Barta's bound for the Heisenberg model on a 12-site fragment of the body-centred cubic lattice

For 12 spins 1/2, H = Σ Sᵢ·Sⱼ over 16 bonds: 1–3, 1–4, 2–3, 2–4, 3–5, 3–6, 4–7, 4–8, 5–9, 5–10, 6–9, 6–10, 7–11, 7–12, 8–11, 8–12. Bound the lowest energy E with total Sᶻ = 0, and the step from E to the lowest energy with Sᶻ = 1.

Bounds are rounded outwards (lower ones down, upper ones up) unless marked “about”. Errors and the step's range come from the printed bounds.

Rotating the sublattice {1,2,5,6,7,8} by π about z (Marshall) makes every exchange element −1/2, so E ≥ min Hψ/ψ for any ψ > 0 on the 924 configurations with 6 spins down. By Lieb–Mattis the ground state has spin (6 − 6)/2 = 0, so E is its energy. If a counts antiparallel bonds, ψ = 1 has Hψ/ψ = 4 − a. As a is at most 16 and averages 16×2×6×6/(12×11) = 96/11, −12 ≤ E ≤ −4.727.

Take ψ = tᵃ with t = 1.32. Exchanging an antiparallel bond's spins adds −½t^(the change in a) to the diagonal energy. The worst configuration at each a:
a | configurations | down spins of the worst | Hψ/ψ
16 | 2 | {1,2,5,6,7,8} | −4 − ½(8t⁻³ + 4t⁻⁴ + 4t⁻⁵) ≥ −6.897
14 | 8 | {1,2,7,8,9,10} | −3 − ½(2 + 4t⁻¹ + 4t⁻³ + 2t⁻⁴ + 2t⁻⁵) ≥ −6.964
13 | 16 | {1,2,5,7,8,9} | −2.5 − ½(t³ + t + t⁻¹ + 2t⁻² + 4t⁻³ + 2t⁻⁴ + 2t⁻⁵) ≥ −6.712
12 | 34 | {3…8} | −2 − ½(4 + 8t⁻¹) ≥ −7.031
11 | 96 | {3,4,5,7,8,9} | −1.5 − ½(t³ + t + 2 + 5t⁻¹ + 2t⁻²) ≥ −6.778
10 | 116 | {1,4,7,8,9,10} | −1 − ½(2t⁴ + 8t⁻¹) ≥ −7.067
9 | 208 | {1,2,4,7,9,10} | −0.5 − ½(t⁵ + 2t² + 2t + 4t⁻¹) ≥ −7.082
8 | 252 | {1,4,5,7,9,10} | −½(2t³ + 2t² + 4t) ≥ −6.683
7 | 104 | {1,2,3,5,9,11} | 0.5 − ½(2t³ + 2t² + 3t) ≥ −5.523
6 | 52 | {1…5,7} | 1 − ½(2t⁵ + 4t) ≥ −5.648
5 | 24 | {1…5,9} | 1.5 − ½(4t³ + t) ≥ −3.760
4 | 8 | {1,2,3,5,6,9} | 2 − ½(2t² + 2t) ≥ −1.063
2 | 4 | {1,3,5,6,9,10} | 3 − ½(2t⁴) ≥ −0.036
So E ≥ −7.082. Raising t worsens the row a = 9, and lowering it a = 12. Numerically, those values of a hold 7.4% and 11% of the true state's weight.

For comparison, H is the sum of the stars of 2 and 3 bonds around {1,2,5,6,7,8}, with the minima −(2 + 2)/4 and −(3 + 2)/4, so E ≥ −2×1 − 4×1.25 = −7.

The eigenvector certifies −6.49965 ≤ E ≤ −6.49964. Barta's and Rayleigh's bounds, each optimized, with parameters counted after symmetry and errors relative to that upper end:
  tᵃ (1 parameter): −7.040 (8.3%) and −6.149 (5.4%)
  a factor per bond (3 parameters): −6.856 (5.5%) and −6.218 (4.3%)
  + pairs at distance 2 (9 parameters): −6.661 (2.5%) and −6.4981 (0.024%)
  + all pairs (11 parameters): −6.635 (2.1%) and −6.4984 (0.019%)
Rayleigh's best t is about 1.445, and at its unrounded value Barta's bound is about −8.6.

With 5 spins down, such functions give [−6.173, −5.943]. So by them alone the singlet–triplet gap lies between −6.173 + 6.4984 = 0.3254 and −5.943 + 6.635 = 0.692. That sector's eigenvector certifies [−5.96128, −5.96127], and the two eigenvectors narrow the difference to [0.53836, 0.53838].